Temple's bound for He₆H₂¹³⁺ as a piece of the triangular lattice

Nuclei 1–8, of charges 1, 2, 2, 2, 2, 2, 2, 1, are fixed in the xy plane at (0,1), (2,1), (3,0), (3,2), (5,0), (5,2), (6,1) and (8,1), with x in units of 0.4 and y in units of 0.4√3. An electron in ℝ³, at distances r₁, …, r₈ from them, has H = −½Δ − 1/r₁ − 2/r₂ − … − 2/r₇ − 1/r₈ in atomic units. We enclose its ground energy E from a trial function's mean ⟨H⟩ and variance σ².

Bounds are rounded outwards (lower ones down, upper ones up), and gaps come from the printed numbers. Each basis's ⟨H⟩ and Eckart's numerator are rounded up, and ρ and Eckart's denominator down.

The point group D₂h makes the sites within {1,8}, {2,7} and {3–6} equivalent. The distances, which the sums use unrounded, are
site | to 1 | to 2 | to 3 | to 4 | to 5 | to 6 | to 7 | to 8 | others' charge/distance, summed | ⟨H⟩ in its 1s orbital
1 | 0 | 0.8 | 1.39 | 1.39 | 2.12 | 2.12 | 2.4 | 3.2 | 8.42 | −7.47
2 | 0.8 | 0 | 0.8 | 0.8 | 1.39 | 1.39 | 1.6 | 2.4 | 10.8 | −12.1
3 | 1.39 | 0.8 | 0 | 1.39 | 0.8 | 1.6 | 1.39 | 2.12 | 10.3 | −11.7

The ground state has no node, so the group leaves it unchanged, and all trial functions below are invariant too. If ρ is at most the next level of that symmetry, then ⟨(H−E)(H−ρ)⟩ ≥ 0, so E ≥ ⟨H⟩ − σ²/(ρ − ⟨H⟩) once ⟨H⟩ < ρ. Birman–Schwinger with N Sturmian shells on each of the 8 sites and a bounded tail certifies these floors under the first three such levels:
N | lowest | second | third | time
2 | −19.1 | −17.9 | −14.5 | 20 ms
4 | −14.5 | −11.0 | −9.08 | 10 ms
6 | −14.1 | −9.97 | −8.49 | 30 ms
8 | −14.1 | −9.80 | −8.41 | 60 ms
12 | −14.1 | −9.74 | −8.39 | 0.8 s
15 | −14.00 | −9.723 | −8.383 | 2.4 s
So take ρ = −9.73.

As a first trial function u, add up
−e^(−0.5rᵢ²) − e^(−2.5rᵢ²) + e^(−15rᵢ²) for i = 1,8;
3e^(−0.5rᵢ²) + 10e^(−2.5rᵢ²) + 6e^(−15rᵢ²) for i = 2,7;
−e^(−0.5rᵢ²) + 8e^(−2.5rᵢ²) + 6e^(−15rᵢ²) for i = 3–6.
With T = −½Δ and V = T − H, normalized u has ⟨T⟩ = 2.62, ⟨V⟩ = 16.27, ‖Tu‖² = 23.166, 2⟨Tu,Vu⟩ = 116.945 and ⟨V²⟩ = 288.817. So ⟨H⟩ is in [−13.65, −13.64] and σ² = ‖Hu‖² − ⟨H⟩² ≈ 23.166 − 116.945 + 288.817 − 186.080, from unrounded integrals, is at most 8.96, which gives E ≥ −13.65 − 8.96/3.91 ≥ −16.0.

Now give each site Gaussians with exponents 0.12×2.5ʲ, j = 0–31 for s, 1–10 for p, 1–6 for d and 2–4 for f, and keep their combinations of that symmetry; the interval integrals take 15 s. Temple uses the Ritz vector, and Lehmann's bound is Temple's maximized over the basis, which grows in j or in angular momentum, whichever gives the smaller σ². The split is the percentage of σ² within 0.05 of a site, from 0.05 to 0.5, and beyond 0.5 (uncertified).
basis | size | ⟨H⟩ | σ² ≤ | split | Temple | Lehmann | its gap/(−E)
s, j≤3 | 12 | −13.44 | 11.5 | 30/50/20 | −16.6 | −16.2 | 20%
s, j≤6 | 21 | −13.68 | 7.11 | 60/23/17 | −15.5 | −15.3 | 12%
s, j≤10 | 33 | −13.692 | 3.18 | 30/33/37 | −14.50 | −14.39 | 5.0%
sp, j≤10 | 73 | −13.982 | 1.06 | 80/7/13 | −14.24 | −14.22 | 1.7%
sp, j≤15 | 88 | −13.9826 | 0.291 | 32/23/45 | −14.052 | −14.042 | 0.42%
spd, j≤15 | 130 | −13.9925 | 0.112 | 81/8/11 | −14.019 | −14.017 | 0.18%
spd, j≤20 | 145 | −13.99250 | 0.0318 | 32/28/40 | −14.0000 | −13.9981 | 0.040%
spdf, j≤20 | 169 | −13.99296 | 0.0129 | 73/12/15 | −13.9960 | −13.9958 | 0.020%
spdf, j≤25 | 184 | −13.992969 | 0.00455 | 23/35/42 | −13.99404 | −13.99386 | 0.0064%
spdf, j≤31 | 202 | −13.992969 | 0.00371 | 6/42/52 | −13.99384 | −13.99366 | 0.0049%
In the last row Temple's bound is 0.00371/4.26 ≈ 0.00087 under ⟨H⟩, and beats the Sturmian floor −14.00.

Raising the top exponent from 1144 to 111759 divides σ² by 3.6 and lifts Temple's bound by 0.19, while the unrounded ⟨H⟩ moves by 3×10⁻⁵. A missing cusp costs variance in proportion to (charge × ψ)² at the site. The best ψ has |ψ| = 0.077 at {1,8}, |ψ| = 0.89 at {2,7} and |ψ| = 0.80 at {3–6}, which, counting every site, predicts shares of <1%, 38% and 62%; within 0.05 of the sites, the row spd, j≤15 has <1%, 38% and 62%.

Leaving out some of the 202 functions moves the two unrounded bounds as follows:
left out | ⟨H⟩ rises by | Lehmann falls by
j>10 | 2.9×10⁻⁵ | 0.19
exponents up to 0.3 | 9.3×10⁻⁶ | 3.5×10⁻⁵
p | 0.0070 | 0.033
d | 0.00089 | 0.0065
f | 0.00046 | 0.0022
those on {1,8} | 0.00022 | 0.00083
those on {2,7} | 0.063 | 0.031
those on {3–6} | 0.12 | 0.16

The second level's floor from N = 2, −17.9, is under E itself and can't serve as ρ. With ρ = −11 from N = 4, Temple's last gap would be 0.0012 in place of 0.00087. Ignoring symmetry, ρ couldn't exceed the first excited level, about −12.27 (uncertified), which would widen the gap at least 2.4-fold. Lehmann's method with two levels under ρ = −8.39 gives E ≥ −13.99348. Its floor for the second level of this symmetry, with the second Ritz value, puts that level in [−9.71157, −9.71103], which is [4.2813, 4.2825] above E. By Eckart's inequality, at most (⟨H⟩ − E)/(ρ − E) ≤ 0.00052/4.26 ≤ 0.00013 of the last Ritz vector's squared norm lies outside the true state. Altogether −13.99348 ≤ E ≤ −13.992969.